Bounds on the magnetization of the infinite-U Hubbard model on the square lattice with flux π at n = 7/8

Spin-½ electrons move on an infinite two-dimensional lattice with sites A and B in each cell, and the operators c are projected so that no site is doubly occupied. Each cell's bonds, with the far end's cell offset in brackets, are of two types:
  α: A–B, B–A(1,0), with t = 1
  β: A–A(0,1), with t = 1; B–B(0,1), with t = −1
Each site has four bonds.

  H = −Σ_bonds t T_ij,

with T_ij = Σ_σ (c†_iσ c_jσ + h.c.) and n_i = n_i↑ + n_i↓. There are n = 7/8 electrons per site, or 7/4 per cell. Let m be twice the total Sᶻ per site, and e(m) the lowest energy per site at that m. How large can m be in a ground state, with and without a field term −b m?

Bounds are rounded outwards (lower ones down, upper ones up), and the lines' intercepts down; a tiny safety margin can shift even round values. Percentages come from the printed numbers.

Lower bounds come from Anderson's argument. In a symmetry-averaged state equivalent terms have equal means, so one cell of H − μ Σ n_i − 2bSᶻ has the same mean as any cluster operator h with the same total coefficient for each type of term. That mean is at least the lowest level of h over all particle numbers. All sites are equivalent. Symmetries may change signs of c, so within a type a hopping on a bond of opposite t counts with a minus sign. The coefficients are optimized on the sites A00 B00 A01 B01 A02, and then on A00 B00 A01 B01 A02 B02 A10 A11 A12, there with T_ij and S_i·S_j allowed on further pairs (S_i the spin at i), in 3 s a point. Sites are named by position, so B10 is site B of cell (1,0). Upper bounds are from strips in matrix-product states of bond dimension up to 64. The gap between the two is given relative to the energy 0.369 that the lowest trial state gains over uncorrelated sites, filled at random. These have energy 0.

At m = 1/8, with sites numbered from 1 as listed, the coefficients on five sites, at μ = 3.86 and b = 0, round to
  h = −T_12 − T_34 − T_13 + T_24 − 1.93 n_1 − 1.93 n_2 − 1.93 n_3 − 1.93 n_4.
With 0, 1, 2, … electrons the lowest levels are about 0.00, −3.34, −6.69, −7.722, −7.722, −7.720. The proved minimum gives e ≥ [−7.7219 + 3.86 × 1.75]/2 ≥ −0.484.

At m = 5/8, the coefficients on five sites, at μ = 2.75 and b = 0.33, round to
  h = −1.12 T_12 − 0.88 T_34 − 0.72 T_13 + 0.86 T_24 − 0.42 T_35 − 1.25 n_1 − 1.36 n_2 − 1.47 n_3 − 1.17 n_4 − 0.25 n_5 − 0.34 Sᶻ_1 − 0.32 Sᶻ_2 − 0.32 Sᶻ_3 − 0.34 Sᶻ_4.
The levels are about 0.00, −2.88, −5.55, −6.123, −6.164, −6.160. The proved minimum gives e ≥ [−6.1642 + 2.75 × 1.75 + 0.33 × 1.25]/2 ≥ −0.470. A separate certificate, not shown, has less rounded coefficients, and its own minimum over all particle numbers gives −0.469.

The table's other lower bounds, including all those on 9 sites, come from separate certificates that are not shown. Unless stated otherwise, what follows uses the better lower bound in each row. Full polarization is m = 7/8. Each certificate holds at every m, as a line of slope b below e(m).
m | lower bound, 5 sites | lower bound, 9 sites | upper bound | gap | the better bound's line
0 | −0.484 | −0.462 | −0.368 | 25% | −0.462
1/8 | −0.484 | −0.461 | −0.369 | 25% | −0.465 + 0.026m
3/8 | −0.484 | −0.448 | −0.360 | 24% | −0.481 + 0.087m
5/8 | −0.469 | −0.414 | −0.338 | 21% | −0.527 + 0.18m
7/8 | −0.354 | −0.354 | −0.302 | 14% | –
At full polarization any large enough b will do, so no line is listed.

Without a field, no line may lie above a trial energy at the ground state's m. Here the state with m = 1/8 reaches −0.369, and the table's lines give no useful limit on m. By convexity and spin reversal e(0) is the minimum, so full polarization costs at least −0.354 + 0.369 = 0.015 and at most −0.302 + 0.462 = 0.16 per site. To beat the state with m = 1/8, saturation needs b ≥ (−0.354 + 0.369)/0.75 ≥ 0.020.

Convexity also brackets the field that holds a given m between chords (lower limits under 0.01 are left out):
  m = 1/8: b ≤ (−0.302 + 0.461)/0.75 ≤ 0.22
  m = 3/8: b ≤ (−0.302 + 0.448)/0.5 ≤ 0.30
  m = 5/8: b ≤ (−0.302 + 0.414)/0.25 ≤ 0.45